A Landau-level droplet of five bosons at L = 8 with contact repulsion: bounds from smaller clusters

Five bosons in the plane are restricted to one Landau level, with orbitals of angular momentum 0, 1, 2, … and total angular momentum L = 8, which leaves 18 states. A pair of relative angular momentum m (even) has the energy V_m = 1 at m = 0 and 0 beyond. Bound the least interaction energy E.

After allowing for any numerical error, bounds are rounded outwards (lower ones down, upper ones up), the certificate's constant down, and the first term of each S(x) up. Gaps come from the printed numbers.

The energy is Σ V_m n_m, where n_m ≥ 0 is the mean number of pairs with that m, so conditions on the n_m bound it from below. The m of the 10 pairs sum to 5/2 times the part of L that isn't in the centre of mass, so Σ m n_m ≤ 5·8/2 = 20, a mean m ≤ 2. That allows n₂ = 10, so it gives only E ≥ 0.

The guiding-centre structure factor at wave number √x is a mean square. Averaged over directions, that says S(x) = 2.5 exp(x/2) + Σ n_m L_m(x) ≥ 0, with Laguerre's L_m. With the first term rounded up, that optimum has S(1.5) ≈ 5.3 + 10·(−0.875) ≈ −3.5. Imposing it at 19 points up to x = 5 gives 1.36, at n₀ ≈ 1.37, n₂ ≈ 7.95 and n₆ ≈ 0.683 (rounded afterwards). The rounded certificate is V_m ≥ 0.6038 − 0.1287 m + 0.396 L_m(1.5) for m = 0, 2, …, 8, so E ≥ 10·0.6038 − 0.1287·20 − 0.396·5.3 ≥ 1.36.

Clusters give another bound. Let e_k(M) be the least energy of k particles with angular momentum M. Any k of the five have the same energy per pair as the whole, and a mean internal M ≤ 8(k − 1)/4, so the lower convex hull of e_k over all M ≤ 8 bounds that energy. Only M near the mean are listed, but the hull also takes in the others, bounded by diagonalization or by the hull for k − 1.
k = 3, mean M ≤ 4: for M = 0 to 8, e₃ ≥ 3, 3, 1.5, 0.75, 0.75, 0.75, 0, 0, 0. The one internal state at M = 3 has (3 V₀ + 9 V₂)/4. The hull rests on M = 3 and 6, so E ≥ (10/3)·[(2/3)·0.75 + (1/3)·0] ≥ 1.66.
k = 4, mean M ≤ 6: for M = 1 to 8, e₄ ≥ 5.9999, 4, 3, 2, 1.9999, 1.3818, 1.3749, 0.6635. The hull rests on M = 4 and 8, so E ≥ (10/6)·[(1/2)·2 + (1/2)·0.6635] ≥ 2.21.

From above, the best single configuration, in the orbitals 0³ 4² (exponents are occupations), has n₀, n₂, …, n₈ ≈ 4.02, 4.66, 0.89, 0.16, 0.27 and, from all its unrounded n_m, E ≤ 4.03. Diagonalization gives 2.38, 5.92, 1.09, 0.57, 0.05 and E ≤ 2.38.
bound | largest matrix | E ≥ | gap/2.38 | time
pairs | 1 | 0.00 | 100% | –
pairs and S(x) | 1 | 1.36 | 43% | <1 ms
k = 3 | 10 | 1.66 | 30% | 6 ms
k = 4 | 15 | 2.21 | 7.1% | 6 ms

For L = 5 to 10, the best of these methods, rerun at each L, put E in [3.75, 3.76], [3.07, 3.76], [2.68, 3.55], [2.21, 2.38], [1.80, 2.26], [1.38, 1.81]. So it falls strictly on reaching L = 8, where the lowest state can't be a centre-of-mass excitation.